The electron repulsion of 1,4-dioxin from density matrices under an energy cap

1,4-Dioxin, C₄H₄O₂, is the planar ring O–CH–CH–O–CH–CH, numbered 1 to 6 in that order. The ring atoms lie on a circle in the yz plane, with z pointing from its centre to O1 and numbers increasing from +z towards +y, and outside bonds are radial. Its bonds, and their symmetric copies, are O1–C2 = 1.37, C2–C3 = 1.34 and C–H = 1.09 Å. Ĥ is the Coulomb Hamiltonian of 8 π electrons (36 more are frozen) in 6 orbitals: π₁² π₂² π₃² π₄² of Hartree–Fock (RHF) in cc-pVDZ, and the 2 virtual π combinations closest to the STO-3G space. Its rounded integrals define a finite-basis problem, not the continuum one. Energies are in mEh, with totals counted from E(RHF) = −303.454 Eh. The Fock levels are π₁ −643 (30% each on O1 and O4), π₂ −576 (43% each on O1 and O4), π₃ −397, π₄ −287 (20% each on O1 and O4), π₅ 248 and π₆ 340. Percentages are uncertified weights of orbitals on atoms and, below, of vectors in excitations i → a of the RHF determinant (only the largest are listed).

ψ is the lowest of 33 ¹Ag states (in D₂h), and A is the electron repulsion, Σ1/r_ij over pairs of the 8 active electrons (in Eh). Operators are projected on these states. Enclose ⟨A⟩ in ψ by semidefinite programs over the 117 elements of the one- and two-electron density matrices, given the electron number N, the spin S and an upper bound U on the energy. Bounds are rounded outwards. Widths are taken from the printed bounds; other table entries, intermediate steps and diagnostics use unrounded values.

On the ¹Ag states, verified factorizations give A₋ = 7.79 ≤ A ≤ A₊ = 9.43. Every state has ⟨O†O⟩ ≥ 0 for O ~ aa (D), a†a† (Q) and a†a (G), and ⟨O†O + OO†⟩ ≥ 0 for aaa (T1) and a†aa (T2). For O ~ a†a that keep its spin and spatial symmetry, the eigenstate ψ also obeys 2 Brillouin equations ⟨[Ĥ, O]⟩ = 0 (B) and, being the lowest, stability, ⟨[O†, [Ĥ, O]]⟩ ≥ 0 (St). So ⟨A⟩ lies between the extremes of A over all density matrices that pass these tests and have ⟨Ĥ⟩ ≤ U; no gap is needed. With U = −54.33, from full CI, verified dual solutions give these intervals, whose widths are in units of 0.0895, the distance from RHF's 8.2855 to the uncertified true 8.1960:
conditions | largest block | seconds | energy ≥ | ⟨A⟩ | width
D and occupations ≤ 2 | 8 | 0.11 | −2929 | [5.16, 8.26] | 35
DQ | 8 | 0.14 | −89 | [7.93, 8.24] | 3.5
DQG | 10 | 0.23 | −54.99 | [8.182, 8.205] | 0.26
DQG + B | 10 | 0.24 | −54.99 | [8.185, 8.203] | 0.20
DQG + T1 + T2 | 56 | 2.0 | −54.351 | [8.1941, 8.1978] | 0.041
DQG + T1 + T2 + B | 56 | 2.3 | −54.351 | [8.1946, 8.1973] | 0.030

B removes 22% of the DQG width. It cannot raise the energy bound, since the relaxed set is closed under orbital rotations. T1 and T2 take the distance from that bound to U from 0.66 to 0.021, for which a square-root law predicts a width of 0.023×√(0.021/0.66) ≈ 0.0041; it is 0.0037. Keeping occupations between 0 and 2, DQG + B gives [8.183, 8.203] without D, [8.10, 8.21] without Q and [7.95, 8.23] without G.

On states of this N and S, with the squares O†O sorted by O's spin, the DQG certificates read, with rounded multipliers, A − 8.182 ⪰ 0.00828(U − Ĥ) + squares, whose mean in ψ includes 42% from singlet G, 24% from triplet G and 20% from singlet Q; and 8.205 − A ⪰ 0.00849(U − Ĥ) + squares, whose mean in ψ includes 43% from singlet G, 20% from singlet Q and 18% from triplet G. DQG's extreme one-electron density matrices (uncertified) differ most in:
element | at the minimum | in ψ | at the maximum
π₂–π₆ | 0.039 | 0.004 | −0.022
π₅ | 0.090 | 0.077 | 0.067
π₆ | 0.076 | 0.064 | 0.056
π₃ | 1.921 | 1.932 | 1.941
The minimum has |⟨[Ĥ, O]⟩| = 41 for the rotation of π₂ into π₆, and a violated doublet T2 condition, led by a†(π₅) a(π₆) a(π₃). The maximum has |⟨[Ĥ, O]⟩| = 39 for the rotation of π₂ into π₆, and a violated doublet T2 condition, led by a†(π₅) a(π₆) a(π₃).

Looser caps give these intervals, beside the extremes over genuine states under the same cap:
cap U | all ¹Ag states (uncertified) | DQG | DQG + B | DQG + B + St
none | – | [7.79, 9.43] | [7.84, 9.33] | [7.85, 8.85]
0 (RHF) | [8.10, 8.30] | [8.09, 8.31] | [8.12, 8.29] | [8.12, 8.29]
−52.5 (CISD) | [8.179, 8.214] | [8.172, 8.216] | [8.178, 8.211] | [8.178, 8.211]
−54.33 (full CI) | [8.1949, 8.1971] | [8.182, 8.205] | [8.185, 8.203] | [8.185, 8.203]

With no cap, B and St leave 61% of DQG's interval, and B alone 91%. The RHF value, 8.28551, is first excluded by D and occupations ≤ 2, and DQG + T1 + T2 + B proves that correlation in this space lowers ⟨A⟩ by 0.0882 to 0.0910 Eh.